Elementary eigenfunctions of an electron and the charges 13 and −7 at E = −2

An electron in ℝ³ has H = −½Δ − 13/r_A + 7/r_B in atomic units, with A and B fixed R apart. In ξ = (r_A+r_B)/R and η = (r_B−r_A)/R, some eigenfunctions are an exponential times a polynomial. At which distances does that happen for axial angular momentum 2 and energy −2? Which levels are these, and what bounds follow at other R?

Bounds are rounded outwards (lower ones down, upper ones up). Slacks come from the printed bounds.

Put p = R and ψ = (x+iy)²f(ξ)g(η), with AB along z. Then 2r_Ar_B(H + 2) acts on fg as X + Y, where
X = −(ξ²−1)∂² − 6ξ∂ + p²(ξ²−1) − 6pξ and Y = −(1−η²)∂² + 6η∂ + p²(1−η²) − 20pη,
the last coefficients being R times the charges' sum 6 and difference 20. A solution needs Xf = αf and Yg = −αg. With s = ξ − 1, X acts as follows on the powers of s that multiply e^(−ps):
1 → 0.
So it keeps polynomials of degree 0. In w = −η − 1, −Y has the same form, and keeps those of degree 7:
1 → −14p − 14pw,
w → −6 + (−10p − 6)w − 12pw²,
w² → −16w + (−6p − 14)w² − 10pw³,
w³ → −30w² + (−2p − 24)w³ − 8pw⁴,
w⁴ → −48w³ + (2p − 36)w⁴ − 6pw⁵,
w⁵ → −70w⁴ + (6p − 50)w⁵ − 4pw⁶,
w⁶ → −96w⁵ + (10p − 66)w⁶ − 2pw⁷,
w⁷ → −126w⁶ + (14p − 84)w⁷.

The constant forces α = 0. The leading minors of minus the 8×8 tridiagonal matrix are
14p,
140p²,
840p³ − 728p²,
1680p⁴ − 23296p³ − 17472p²,
−3360p⁵ − 215488p⁴ − 524160p³ − 628992p²,
20160p⁶ + 419328p⁵ + 2154880p⁴ − 15095808p³ − 31449600p²,
−201600p⁷ − 1572480p⁶ + 88874240p⁵ + 494457600p⁴ − 440294400p³ − 2075673600p²,
2822400p⁸ − 1481998336p⁶ + 51502703616p⁴ − 174356582400p².
The last vanishes, for p ≠ 0, exactly when 225p⁶ − 118144p⁴ + 4105764p² − 13899600 = 0. That has 3 positive roots. The zeros of f on ξ > 1 and of g on |η| < 1 then say which level it is, by Sturm's theorem, and it is named after its united-atom limit.

p ≈ 1.949, R₀ in [1.9486, 1.9487], α = 0: f ≈ e^(−pξ) has no node and g ≈ (η+7.17)(η+5.20)(η+3.80)(η+2.74)(η+1.94)(η+1.36)(η−0.67)e^(pη) has one node, so this is 4fδ.
p ≈ 5.774, R₀ in [5.7741, 5.7742], α = 0: f ≈ e^(−pξ) has no node and g ≈ (η+2.69)(η+2.06)(η+1.63)(η+1.32)(η+1.12)(η−0.66)(η−0.88)e^(pη) has 2 nodes, so this is 5gδ.
p ≈ 22.09, R₀ in [22.089, 22.09], α = 0: f ≈ e^(−pξ) has no node and g ≈ (η+1.31)(η+1.17)(η+1.09)(η+1.03)(η−0.82)(η−0.91)(η−0.97)e^(pη) has 3 nodes, so this is 6hδ.

By the virial theorem the product RE falls along a level as R grows. So (−2)R₀/R is a lower bound at every R < R₀, and an upper bound at every R > R₀. Here it is beside enclosures from long Laguerre and Legendre series with proved tails, the slack being its distance from their nearer end:
level | R | bound | enclosure | slack/(−E)
4fδ | 1.8 | E ≥ −2.166 | [−1.864, −1.863] | 16%
4fδ | 2 | E ≤ −1.948 | [−2.048, −2.047] | 4.8%
5gδ | 5.5 | E ≥ −2.100 | [−1.932, −1.931] | 8.7%
5gδ | 6 | E ≤ −1.924 | [−2.053, −2.052] | 6.2%
6hδ | 20 | E ≥ −2.209 | [−1.961, −1.960] | 13%
6hδ | 23 | E ≤ −1.920 | [−2.015, −2.014] | 4.7%